¹⁸O in the p1/2–s1/2–d5/2 shell model with a contact force, spin 0

¹⁸O is modelled as two protons and four neutrons outside an inert ¹²C core, in the finite basis of the orbits 0p1/2, 1s1/2 and 0d5/2 at ε = 0, 3.1 and 3.9 MeV. They interact only through the contact force −C b³ δ(r₁ − r₂), for oscillator orbitals of length b, with C = 60 MeV for pairs of isospin 0 and 80 MeV for isospin 1. Bound E, the lowest of the 76 levels with spin I = 0 and either parity.

Bounds are rounded outwards (lower ones down, upper ones up). Gaps come from the printed numbers.

Diagonal elements of the interaction V, in MeV:
p1/2–p1/2, J = 0, 1: −2.12, −1.59
p1/2–s1/2, J = 0, 1: −1.75, −1.16 (T = 0) and 0, −0.78 (T = 1)
p1/2–d5/2, J = 2, 3: −2.22, −1.27 (T = 0) and 0, −1.27 (T = 1)
s1/2–s1/2, J = 0, 1: −3.25, −2.44
s1/2–d5/2, J = 2, 3: −0.48, −1.19 (T = 0) and −0.95, 0 (T = 1)
d5/2–d5/2, J = 0…5: −4.00, −1.63, −0.91, −0.91, −0.38, −1.43
Between J = 0 pairs in p1/2, s1/2, d5/2, V ≈ [−2.12, −1.16, −2.57; −1.16, −3.25, −1.37; −2.57, −1.37, −4.00].

Average over all determinants of protons (p1/2)², neutrons (p1/2)² (s1/2)². Pair counts times means of the unrounded V, isospin 0 then 1, are 3·(−1.587) + 3·(−2.116) for p1/2–p1/2, 2·(−1.310) + 6·(−0.582) for p1/2–s1/2 and 1·(−3.254) for s1/2–s1/2. With Σε = 6.2, this centroid, taken without regard to spin, is −14.28.

H is the sum over 15 pairs of V + (ε₁ + ε₂)/5, whose lowest eigenvalues, with their (J, T), are at least −5.723 (0⁺, 1), −2.343 (1⁺, 0), −1.443 (2⁻, 0) and −1.147 (0⁺, 1). So E ≥ 15·(−5.723) ≥ −85.85. By Yang's bound one pair state holds at most 6·16/(2·20) = 12/5 pairs, so filling the multiplets gives E ≥ (36/5)·(−5.723) + (36/5)·(−2.343) + (3/5)·(−1.443) ≥ −58.95.

Minimizing ⟨H⟩ over two-body density matrices that obey necessary conditions gives a lower bound. Coupled to good angular momentum, the matrix has 30 entries, with ⟨I²⟩ = 0 and ⟨T²⟩ ≥ 2. D, Q and G require ⟨O†O⟩ ≥ 0 for O = aa, a†a† and a†a, and T1 and T2 require ⟨O†O + OO†⟩ ≥ 0 for a†a†a† and a†a†a, in blocks labelled by the rank, parity and isospin of O. Where a row's optimum clearly violates a block not yet imposed, one is named. The last row gives up isospin averaging, to fix exactly Z = 2 valence protons.
conditions | blocks, largest size | E ≥ | gap | violated eigenvalue | time
D | 16, 3 | −64.59 | 906% | G(1⁺, 0): −2.4 | 20 ms
DQ | 32, 3 | −64.21 | 899% | G(1⁺, 0): −2.0 | 30 ms
DG | 36, 3 | −21.55 | 45% | T2(1/2⁻, 1/2): −0.16 | 30 ms
DQG | 52, 3 | −21.55 | 45% | T2(1/2⁻, 1/2): −0.16 | 40 ms
+T1 | 75, 8 | −21.41 | 43% | T2(1/2⁻, 1/2): −0.10 | 80 ms
+T2 | 102, 24 | −20.02 | 15% | – | 0.3 s
+sharp Z | 110, 48 | −19.42 | 2.8% | – | 1 s
From above, diagonalization in the better parity sector (628 states, 30 ms) gives −19.28. So −19.42 ≤ E ≤ −19.28 MeV, with the lower bound from the +sharp Z row, whose own certificate isn't printed. Gaps to that upper bound are shares of 5.00 MeV, the trial state's gain below the centroid.

In the trial state, the DQG certificate's squares make up its gap of 2.27 MeV (G 64%, D 36%). Of its 20 G blocks, these matter most. Listed, from unrounded values, are the lowest eigenvalue at the DQ optimum, the MeV lost if the block is dropped, its squares' value in the trial state, and the main transitions in its leading square (where that is well determined).
block | eigenvalue | loss | value | transitions
(1⁺, 0) | −2.00 | 6.4 | 0.08 | –
(3⁻, 0) | −0.72 | 1.8 | 0.26 | 82% d5/2→p1/2, 18% p1/2→d5/2
(2⁻, 0) | −0.72 | 1.8 | 0.08 | 93% d5/2→p1/2, 7% p1/2→d5/2
(3⁺, 0) | −0.68 | 1.5 | 0.04 | 83% d5/2→d5/2, 13% d5/2→s1/2, 4% s1/2→d5/2
(1⁻, 0) | −1.85 | 1.2 | 0.12 | 80% s1/2→p1/2, 20% p1/2→s1/2
(2⁺, 0) | −0.68 | 0.67 | 0.05 | 73% d5/2→s1/2, 27% s1/2→d5/2
(0⁻, 0) | −1.85 | 0.31 | 0.12 | 100% s1/2→p1/2
(1⁺, 1) | −0.33 | 0.21 | 0.32 | 38% p1/2→p1/2, 31% d5/2→d5/2, 31% s1/2→s1/2

The orbits' occupations (uncertified), and the number of pairs in the fullest J = 0 isotriplet:
optimum | p1/2 | s1/2 | d5/2 | pairs
DQ | 2.00 | 1.72 | 2.28 | 11.97
DQG | 2.85 | 1.46 | 1.69 | 2.72
+T1 | 2.82 | 1.27 | 1.91 | 2.76
+T2 | 3.22 | 1.26 | 1.52 | 2.77
diagonalization | 3.35 | 1.04 | 1.61 | 2.82

The lowest level of each of these spins, with the same H, has these two lower bounds and upper bound:
I | DQG | +T2, proton number fixed exactly | E ≤
0 | −21.55 | −19.42 | −19.28
2 | −20.85 | −18.35 | −14.99
4 | −19.20 | −15.38 | −13.68
6 | −16.20 | −10.32 | −6.44
8 | −10.19 | −1.73 | −0.65
Above the I = 0 level, I = 2 lies at 0.93 to 4.43, I = 4 lies at 3.90 to 5.74 and I = 6 lies at 8.96 to 12.98 MeV, and I = 8 lies above it too.